7 to 33 fermions held together by a power-law potential in two dimensions

N identical fermions move in the two-dimensional continuum at zero total momentum, with H = Σpᵢ²/2m + Σv(rᵢⱼ) over all pairs and v(r) = r³. Units are ħ = m = 1. They have four spin states. Bound the bottom E of the spectrum when these hold 2 + 2 + 2 + 1, 5 + 5 + 4 + 2, 7 + 4 + 3 + 2 or 15 + 15 + 2 + 1 particles.

Bounds are rounded outwards (lower ones down, upper ones up), with each boson energy in the summary rounded up. Gaps come from the printed numbers.

Pairs. At zero total momentum H is the sum over pairs of ap² + v with a = 2/N (Hall–Post), so an even pair is above that operator's lowest even level, and an odd pair above its lowest odd one. Even pairs outnumber odd ones by at most Σ(column − row) over the Young diagram whose columns are the spin populations.
Stars. H is also half the sum, over each choice of a central particle, of the others moving independently around it in ap² + v with a = 1/(N − 1) (Lévy-Leblond). They must fill its levels by Pauli's rule. Let Fₙ be the sum of the lowest n states; labels such as 1p count the levels within a partial wave. A spin state with n particles then contributes [(N − n)Fₙ + nFₙ₋₁]/2.
Upper bounds come from determinants of oscillator orbitals, the lowest being exp(−r²/2s), filled in the order x, y, xx, xy, …. With Q quanta, their internal kinetic energy is (Q + (N − 1))/2s, and their potential energy is a sum of Talmi integrals Iₖ, the means of v in the densities r²ᵏ exp(−r²/2s). As v is convex in r², any tangent α + λr² lies below it, and that solvable problem bounds E from the same side (envelope theory).

N = 2 + 2 + 2 + 1. At a = 2/7 the even and odd levels are at least 1.031 and 2.258. The diagram gives 6, so on average at least 7.5 of the 21 pairs are odd, and E ≥ 13.5 × 1.031 + 7.5 × 2.258 ≥ 30.85. At a = 1/6 the lowest states are at or above 0.746 (1s) and 1.634 (1p ×2), so E ≥ 7.5 F₂ + 6 F₁ = 7.5 × 2.380 + 6 × 0.746 ≥ 22.32. The determinant has Q = 3 and ⟨H⟩ = 4.5/s + (51/4)I₀ + 6I₁ + (9/4)I₂. At s = 0.214, I₀, I₁, … ≈ 0.37222, 0.93055, 1.6285, so ⟨H⟩ ≈ 21.028 + 13.993 and E ≤ 35.03. The tangent at r = 0.844 has α ≈ −0.3006 and λ ≈ 1.266, so E ≥ 21α + 9√(14λ) ≥ 31.57.

N = 5 + 5 + 4 + 2. At a = 1/8 the even and odd levels are at least 0.628 and 1.375. The diagram gives −8, so at least 64 of the 120 pairs are odd, and E ≥ 56 × 0.628 + 64 × 1.375 ≥ 123.1. At a = 1/15 the lowest states are at or above 0.430 (1s), 0.943 (1p ×2) and 1.506 (1d ×2), so E ≥ 11 F₅ + 11 F₄ + 2 F₃ + 7 F₂ + F₁ = 11 × 5.328 + 11 × 3.822 + 2 × 2.316 + 7 × 1.373 + 1 × 0.430 ≥ 115.3. The determinant has Q = 17 and ⟨H⟩ = 16/s + (2723/64)I₀ + (199/4)I₁ + (135/32)I₂ + (129/8)I₃ + (471/64)I₄. At s = 0.144, I₀, I₁, … ≈ 0.2055, 0.5136, 0.8989, 1.348, 1.854, so ⟨H⟩ ≈ 111.1 + 73.5 and E ≤ 184.6. The tangent at r = 0.823 has α ≈ −0.2787 and λ ≈ 1.234, so E ≥ 120α + 32√(32λ) ≥ 167.6.

N = 7 + 4 + 3 + 2. At a = 1/8 the even and odd levels are at least 0.628 and 1.375. The diagram gives −15, so on average at least 67.5 of the 120 pairs are odd, and E ≥ 52.5 × 0.628 + 67.5 × 1.375 ≥ 125.7. At a = 1/15 the lowest states are at or above 0.430 (1s), 0.943 (1p ×2), 1.506 (1d ×2), 1.563 (2s) and 2.105 (1f ×2), so E ≥ 4.5 F₇ + 3.5 F₆ + 6 F₄ + 8.5 F₃ + 8.5 F₂ + F₁ = 4.5 × 8.996 + 3.5 × 6.891 + 6 × 3.822 + 8.5 × 2.316 + 8.5 × 1.373 + 1 × 0.430 ≥ 119.3. The determinant has Q = 18 and ⟨H⟩ = 16.5/s + (5119/128)I₀ + (7135/128)I₁ − (681/64)I₂ + (2483/64)I₃ − (1613/128)I₄ + (1115/128)I₅. At s = 0.143, I₀, I₁, … ≈ 0.20332, 0.50831, 0.88954, 1.3343, 1.8347, 2.3851, so ⟨H⟩ ≈ 115.385 + 76.423 and E ≤ 191.9. The tangent at r = 0.833 has α ≈ −0.28900 and λ ≈ 1.2495, so E ≥ 120α + 33√(32λ) ≥ 173.9.

N = 15 + 15 + 2 + 1. At a = 2/33 the even and odd levels are at least 0.4068 and 0.8909. The diagram gives −189, so on average at least 358.5 of the 528 pairs are odd, and E ≥ 169.5 × 0.4068 + 358.5 × 0.8909 ≥ 388.3. At a = 1/32 the lowest states are at or above 0.2734 (1s), 0.5987 (1p ×2), 0.9558 (1d ×2), 0.9923 (2s), 1.3365 (1f ×2), 1.3909 (2p ×2), 1.7361 (1g ×2), 1.8018 (2d ×2) and 1.8269 (3s), so E ≥ 18 F₁₅ + 15 F₁₄ + 15.5 F₂ + 17 F₁ = 18 × 18.7322 + 15 × 16.9053 + 15.5 × 0.8721 + 17 × 0.2734 ≥ 608.9. The determinant has Q = 81 and ⟨H⟩ ≈ 56.5/s + 12522 s^(3/2). At s = 0.098, ⟨H⟩ ≈ 576.5 + 384.2 and E ≤ 960.7. The tangent at r = 0.872 has α ≈ −0.3315 and λ ≈ 1.308, so E ≥ 528α + 113√(66λ) ≥ 874.8.

Summary. The first bound puts every pair in the even level. The gap is between the best lower bound and the upper one, relative to the trial state's kinetic energy.
N | no Pauli rule | parity | stars | envelope | upper bound | gap
2 + 2 + 2 + 1 | 21.65 | 30.85 | 22.32 | 31.57 | 35.03 | 16% (envelope)
5 + 5 + 4 + 2 | 75.3 | 123.1 | 115.3 | 167.6 | 184.6 | 15% (envelope)
7 + 4 + 3 + 2 | 75.3 | 125.7 | 119.3 | 173.9 | 191.9 | 16% (envelope)
15 + 15 + 2 + 1 | 214.7 | 388.3 | 608.9 | 874.8 | 960.7 | 15% (envelope)
Subtracting the energy of a Gaussian state of as many bosons proves that antisymmetry costs at least 31.57 − 21.76 = 9.81 for N = 7, 167.6 − 75.7 = 91.9 for N = 5 + 5 + 4 + 2, 173.9 − 75.7 = 98.2 for N = 7 + 4 + 3 + 2 and 874.8 − 215.8 = 659.0 for N = 33.